Freezing one spin at a time: a lower bound for a C₉H₉ cation with one hexagon in the Hubbard model

The neutral parent is C₉H₉, with the SMILES [CH2]c1ccc(C=C)cc1. Its nine carbons, numbered in that order, have one π orbital each, and the nine bonds are 1–2–…–7, 8–9, 2–9 and 5–8. The Hamiltonian is H = −t Σ hᵢⱼ + U Σ nᵢ↑nᵢ↓, where hᵢⱼ = Σσ (c†ᵢσ cⱼσ + h.c.) hops along a bond. Here t = 1 and U = 6, so energies are in units of t.

We bound E₀, the lowest energy of this finite lattice model with eight π electrons, from below using only 9×9 matrices.

Bounds are rounded outwards (lower ones down, upper ones up), unless marked “about”. Gaps and percentages come from the printed numbers.

The Hückel levels are ±2.194, ±1.590, ±1, ±0.811 and 0, so eight free electrons close a shell below a gap of 0.811. Minimizing the one-body part and the interaction separately gives about −11.19. From above, the best determinant found, which breaks spin symmetry with |n↑ − n↓| up to 0.94, gives −3.856 and a Lanczos vector of spin 0 over 15,876 determinants gives E₀ ≤ −5.278, a correlation energy of 1.422.

Every multiplet has a state with four electrons of each spin. Write H = H↑ + H↓, where H↑ has the up spins' one-body terms and half of the interaction. The down electrons don't move in H↑ (a Falicov–Kimball model), so its minimum is found by freezing them on four atoms, raising those by 3, and filling the lowest four levels. H↓ has the same minimum. There are 126 patterns, in 76 symmetry classes, and all were bounded in interval arithmetic in <0.01 s. These are the lowest eight and the highest two. A bond is cut if just one of its ends holds a frozen electron.

frozen on | equivalent patterns | bonds cut | moving electrons there | energy ≥
{1, 3, 7, 9} | 1 | 6 | 0.35 | −3.2167
{1, 3, 5, 7} | 2 | 7 | 0.39 | −3.1061
{1, 3, 6, 9} | 1 | 7 | 0.39 | −3.0485
{1, 4, 6, 8} | 1 | 7 | 0.37 | −3.0101
{4, 6, 7, 8} | 1 | 5 | 0.30 | −2.9988
{1, 3, 5, 9} | 1 | 8 | 0.44 | −2.9772
{1, 3, 5, 6} | 2 | 6 | 0.39 | −2.9429
{1, 3, 7, 8} | 2 | 6 | 0.40 | −2.9403
{2, 3, 4, 5} | 2 | 4 | 0.37 | −2.2162
{3, 4, 5, 8} | 2 | 3 | 0.33 | −2.2029

With {1, 3, 7, 9} frozen, the filled levels are −1.862, −0.832, −0.303 and −0.219, and the next is 1.504. Before rounding, the filled levels add up to the table's first energy, so E₀ ≥ 2×(−3.2167) = −6.4334. That closes 80% of the distance from −11.19 to the upper bound and leaves 81% of the correlation energy.

Nothing yet makes the frozen and the moving electrons share one density, as the two spins do at Sᶻ = 0 in any multiplet. Adding Σ wᵢ(nᵢ↑ − nᵢ↓) to H↑ and subtracting it from H↓ leaves H unchanged, and keeps the halves mirror images. A moving electron now pays wᵢ and a frozen one −wᵢ. The table gives mean densities per spin and atom for the pattern above, each rounded on its own, and tuned values of w, with w₁ = 0.

equivalent atoms | frozen | moving | trial state | w
1 | 1 | 0.06 | 0.45 | 0
2 | 0 | 0.82 | 0.43 | 0.22
3, 9 | 1 | 0.11 | 0.44 | 0.13
4, 8 | 0 | 0.78 | 0.45 | 0.13
5 | 0 | 0.47 | 0.40 | 0.2
6 | 0 | 0.79 | 0.46 | 0.13
7 | 1 | 0.07 | 0.47 | 0.03

lowest patterns now | bonds cut | filled levels' sum ≥ | Σw over the pattern | energy ≥
{2, 3, 4, 8} | 5 | −2.3014 | 0.61 | −2.9114
{2, 3, 5, 9} | 6 | −2.2307 | 0.68 | −2.9107
{2, 3, 5, 8} | 6 | −2.2295 | 0.68 | −2.9095
{1, 3, 6, 9} | 7 | −2.5186 | 0.39 | −2.9086
{1, 3, 5, 6} | 6 | −2.4466 | 0.46 | −2.9066
{4, 6, 7, 8} | 5 | −2.4857 | 0.42 | −2.9057

So E₀ ≥ 2×(−2.9114) = −5.8228, and the gap shrinks by 53%, to 38% of the correlation energy. For other U and electron numbers N the same steps give:

U | N | a lowest pattern at w = 0 | bonds cut | E₀ ≥ | with tuned w | E₀ ≤ (determinant)
−4 | 8 | {2, 4, 6, 8} | 9 | −21.983 | −21.695 | −20.183
0.5 | 8 | {1, 3, 7, 9} | 6 | −10.455 | −10.346 | −10.279
2 | 8 | {1, 3, 7, 9} | 6 | −8.744 | −8.350 | −7.575
4 | 8 | {1, 3, 7, 9} | 6 | −7.311 | −6.748 | −5.013
8 | 8 | {1, 3, 7, 9} | 6 | −5.859 | −5.255 | −3.249
16 | 8 | {1, 3, 7, 9} | 6 | −4.779 | −4.343 | −2.486
6 | 6 | {1, 6, 7} | 2 | −8.479 | −7.468 | −5.326
6 | 10 | {2, 4, 5, 6, 8} | 6 | −0.434 | 0.177 | 2.144